Rotating before bounding: eight Majorana fermions with six couplings

The γᵢ are Hermitian, with γᵢγⱼ + γⱼγᵢ = 2δᵢⱼ, and act on 16 states, of both fermion parities. A string is a Hermitian product such as iγ₁γ₂, and squares to 1. Enclose the lowest eigenvalue E₀ of
  (a) H = iγ₂γ₅ − γ₁γ₂γ₃γ₇ + γ₁γ₃γ₇γ₈ − γ₁γ₄γ₅γ₈ + γ₂γ₄γ₇γ₈ − γ₃γ₆γ₇γ₈
  (b) H = −2iγ₂γ₅ − γ₁γ₂γ₃γ₇ − 2γ₁γ₃γ₇γ₈ − γ₁γ₄γ₅γ₈ − 2γ₂γ₄γ₇γ₈ + 2γ₃γ₆γ₇γ₈
  (c) H = −2iγ₂γ₅ − 2γ₁γ₂γ₃γ₇ + γ₁γ₃γ₇γ₈ + γ₁γ₄γ₅γ₈ − 2γ₂γ₄γ₇γ₈ − 2γ₃γ₆γ₇γ₈

Bounds, including intermediate ones, are rounded outwards (lower ones down, upper ones up). Percentages come from the rounded numbers as printed.

(a) A sum Σ aP of mutually anticommuting strings squares to Σ a², so it is at least −√(Σ a²). Splitting the terms into such groups,
  iγ₂γ₅ − γ₁γ₂γ₃γ₇ − γ₁γ₄γ₅γ₈ ≥ −√(1 + 1 + 1) = −√3
  γ₁γ₃γ₇γ₈ − γ₃γ₆γ₇γ₈ ≥ −√(1 + 1) = −√2
  γ₂γ₄γ₇γ₈ ≥ −1
and E₀ ≥ −1 − √2 − √3 ≥ −4.1463.

A unitary U = exp(iθG/2) keeps the spectrum but changes this bound, so G and θ can be chosen to improve it. A string P that anticommutes with G becomes U†PU = cP + i·sPG, where c = cos θ and s = sin θ. G = γ₄γ₅γ₇γ₈ with c = 0.96, s = −0.28 sends
  iγ₂γ₅ → (24i/25)γ₂γ₅ − 0.28γ₂γ₄γ₇γ₈, −γ₁γ₂γ₃γ₇ → −0.96γ₁γ₂γ₃γ₇ + (7i/25)γ₁γ₂γ₃γ₄γ₅γ₈, −γ₁γ₄γ₅γ₈ → −0.96γ₁γ₄γ₅γ₈ + (7i/25)γ₁γ₇, γ₂γ₄γ₇γ₈ → 0.96γ₂γ₄γ₇γ₈ + (7i/25)γ₂γ₅
and gives H′ = (31i/25)γ₂γ₅ + 0.68γ₂γ₄γ₇γ₈ − 0.96γ₁γ₂γ₃γ₇ + (7i/25)γ₁γ₂γ₃γ₄γ₅γ₈ + γ₁γ₃γ₇γ₈ − 0.96γ₁γ₄γ₅γ₈ + (7i/25)γ₁γ₇ − γ₃γ₆γ₇γ₈.

Grouping again,
  (31i/25)γ₂γ₅ − 0.96γ₁γ₂γ₃γ₇ − 0.96γ₁γ₄γ₅γ₈ ≥ −1.839
  (7i/25)γ₁γ₇ + (7i/25)γ₁γ₂γ₃γ₄γ₅γ₈ + 0.68γ₂γ₄γ₇γ₈ ≥ −0.787
  γ₁γ₃γ₇γ₈ − γ₃γ₆γ₇γ₈ ≥ −1.415
so E₀ ≥ −4.041.

For an upper bound, use the original H and start from the uniform mixture with γ₁γ₄γ₅γ₈ = 1, γ₁γ₃γ₇γ₈ = γ₂γ₄γ₇γ₈ = −1. Apply U in turn for
  G = iγ₁γ₆, c₁ = 15/17, s₁ = 8/17
  G = γ₄γ₅γ₇γ₈, c₂ = 15/17, s₂ = 8/17
  G = iγ₂γ₈, c₃ = 24/25, s₃ = 7/25
Only products of the fixed strings have nonzero means in the starting state, so ⟨iγ₂γ₅⟩ = −s₂c₃ = −192/425, ⟨γ₁γ₂γ₃γ₇⟩ = c₁s₃ = 21/85, ⟨γ₁γ₃γ₇γ₈⟩ = −c₁c₃ = −72/85, ⟨γ₁γ₄γ₅γ₈⟩ = c₁c₂c₃ = 216/289, ⟨γ₂γ₄γ₇γ₈⟩ = −c₂ = −15/17, ⟨γ₃γ₆γ₇γ₈⟩ = s₁c₃ = 192/425. This gives ⟨H⟩ = −192/425 − 21/85 − 72/85 − 216/289 − 15/17 − 192/425 ≤ −3.6274.

Hence −4.041 ≤ E₀ ≤ −3.6274, a gap of 11% of the trial energy's depth below the spectrum's mean (at 0). Numerically (uncertified) E₀ ≈ −4.0273, so the upper bound has 97% of the slack.

(b) Grouping the terms,
  −2iγ₂γ₅ − 2γ₂γ₄γ₇γ₈ ≥ −√(4 + 4) = −2√2
  −γ₁γ₂γ₃γ₇ − γ₁γ₄γ₅γ₈ ≥ −√(1 + 1) = −√2
  −2γ₁γ₃γ₇γ₈ + 2γ₃γ₆γ₇γ₈ ≥ −√(4 + 4) = −2√2
and E₀ ≥ −5√2 ≥ −7.0711.

G = γ₄γ₅γ₇γ₈ with c = 0.6, s = 0.8 sends
  −2iγ₂γ₅ → −(6i/5)γ₂γ₅ − 1.6γ₂γ₄γ₇γ₈, −γ₁γ₂γ₃γ₇ → −0.6γ₁γ₂γ₃γ₇ − (4i/5)γ₁γ₂γ₃γ₄γ₅γ₈, −γ₁γ₄γ₅γ₈ → −0.6γ₁γ₄γ₅γ₈ − (4i/5)γ₁γ₇, −2γ₂γ₄γ₇γ₈ → −1.2γ₂γ₄γ₇γ₈ + (8i/5)γ₂γ₅
and gives H′ = (2i/5)γ₂γ₅ − 2.8γ₂γ₄γ₇γ₈ − 0.6γ₁γ₂γ₃γ₇ − (4i/5)γ₁γ₂γ₃γ₄γ₅γ₈ − 2γ₁γ₃γ₇γ₈ − 0.6γ₁γ₄γ₅γ₈ − (4i/5)γ₁γ₇ + 2γ₃γ₆γ₇γ₈.

Grouping again,
  (2i/5)γ₂γ₅ − 0.6γ₁γ₂γ₃γ₇ − 0.6γ₁γ₄γ₅γ₈ ≥ −0.939
  −(4i/5)γ₁γ₇ − (4i/5)γ₁γ₂γ₃γ₄γ₅γ₈ − 2.8γ₂γ₄γ₇γ₈ ≥ −3.02
  −2γ₁γ₃γ₇γ₈ + 2γ₃γ₆γ₇γ₈ ≥ −2.829
so E₀ ≥ −6.788.

For an upper bound, use the original H and start from the uniform mixture with γ₁γ₄γ₅γ₈ = γ₁γ₃γ₇γ₈ = γ₂γ₄γ₇γ₈ = 1. Apply U in turn for
  G = iγ₁γ₆, c₁ = 4/5, s₁ = 3/5
  G = γ₄γ₅γ₇γ₈, c₂ = 4/5, s₂ = 3/5
  G = iγ₂γ₈, c₃ = 40/41, s₃ = −9/41
Then ⟨iγ₂γ₅⟩ = s₂c₃ = 24/41, ⟨γ₁γ₂γ₃γ₇⟩ = −c₁s₃ = 36/205, ⟨γ₁γ₃γ₇γ₈⟩ = c₁c₃ = 32/41, ⟨γ₁γ₄γ₅γ₈⟩ = c₁c₂c₃ = 128/205, ⟨γ₂γ₄γ₇γ₈⟩ = c₂ = 4/5, ⟨γ₃γ₆γ₇γ₈⟩ = −s₁c₃ = −24/41. This gives ⟨H⟩ = −2·(24/41) − 36/205 − 2·(32/41) − 128/205 − 2·(4/5) + 2·(−24/41) = −1292/205 ≤ −6.3024.

Hence −6.788 ≤ E₀ ≤ −6.3024, a gap of 7.7% of the trial energy's depth below the spectrum's mean (at 0). Numerically E₀ ≈ −6.7853, so the upper bound has over 99% of the slack.

(c) Grouping the terms,
  −2iγ₂γ₅ − 2γ₁γ₂γ₃γ₇ + γ₁γ₄γ₅γ₈ ≥ −√(4 + 4 + 1) = −3
  γ₁γ₃γ₇γ₈ − 2γ₃γ₆γ₇γ₈ ≥ −√(1 + 4) = −√5
  −2γ₂γ₄γ₇γ₈ ≥ −2
and E₀ ≥ −5 − √5 ≥ −7.2361.

G = γ₄γ₅γ₇γ₈ with c = 0.6, s = 0.8 sends
  −2iγ₂γ₅ → −(6i/5)γ₂γ₅ − 1.6γ₂γ₄γ₇γ₈, −2γ₁γ₂γ₃γ₇ → −1.2γ₁γ₂γ₃γ₇ − (8i/5)γ₁γ₂γ₃γ₄γ₅γ₈, γ₁γ₄γ₅γ₈ → 0.6γ₁γ₄γ₅γ₈ + (4i/5)γ₁γ₇, −2γ₂γ₄γ₇γ₈ → −1.2γ₂γ₄γ₇γ₈ + (8i/5)γ₂γ₅
and gives H′ = (2i/5)γ₂γ₅ − 2.8γ₂γ₄γ₇γ₈ − 1.2γ₁γ₂γ₃γ₇ − (8i/5)γ₁γ₂γ₃γ₄γ₅γ₈ + γ₁γ₃γ₇γ₈ + 0.6γ₁γ₄γ₅γ₈ + (4i/5)γ₁γ₇ − 2γ₃γ₆γ₇γ₈.

Grouping again,
  (2i/5)γ₂γ₅ − 1.2γ₁γ₂γ₃γ₇ + 0.6γ₁γ₄γ₅γ₈ ≥ −1.4
  (4i/5)γ₁γ₇ − (8i/5)γ₁γ₂γ₃γ₄γ₅γ₈ − 2.8γ₂γ₄γ₇γ₈ ≥ −3.323
  γ₁γ₃γ₇γ₈ − 2γ₃γ₆γ₇γ₈ ≥ −2.237
so E₀ ≥ −6.96.

For an upper bound, use the original H and start from the uniform mixture with γ₁γ₂γ₃γ₇ = γ₂γ₄γ₇γ₈ = γ₃γ₆γ₇γ₈ = 1. Apply U in turn for
  G = γ₄γ₅γ₇γ₈, c₁ = 15/17, s₁ = 8/17
  G = iγ₁γ₆, c₂ = 24/25, s₂ = −7/25
  G = iγ₁γ₃γ₄γ₅γ₆γ₇, c₃ = 40/41, s₃ = −9/41
Then ⟨iγ₂γ₅⟩ = s₁c₃ = 320/697, ⟨γ₁γ₂γ₃γ₇⟩ = c₁c₂c₃ = 576/697, ⟨γ₁γ₃γ₇γ₈⟩ = s₂c₃ = −56/205, ⟨γ₁γ₄γ₅γ₈⟩ = c₂s₃ = −216/1025, ⟨γ₂γ₄γ₇γ₈⟩ = c₁ = 15/17, ⟨γ₃γ₆γ₇γ₈⟩ = c₂c₃ = 192/205. This gives ⟨H⟩ = −2·(320/697) − 2·(576/697) − 56/205 − 216/1025 − 2·(15/17) − 2·(192/205) ≤ −6.6927.

Hence −6.96 ≤ E₀ ≤ −6.6927, a gap of 4.0% of the trial energy's depth below the spectrum's mean (at 0). Numerically E₀ ≈ −6.9205, so the upper bound has 85% of the slack.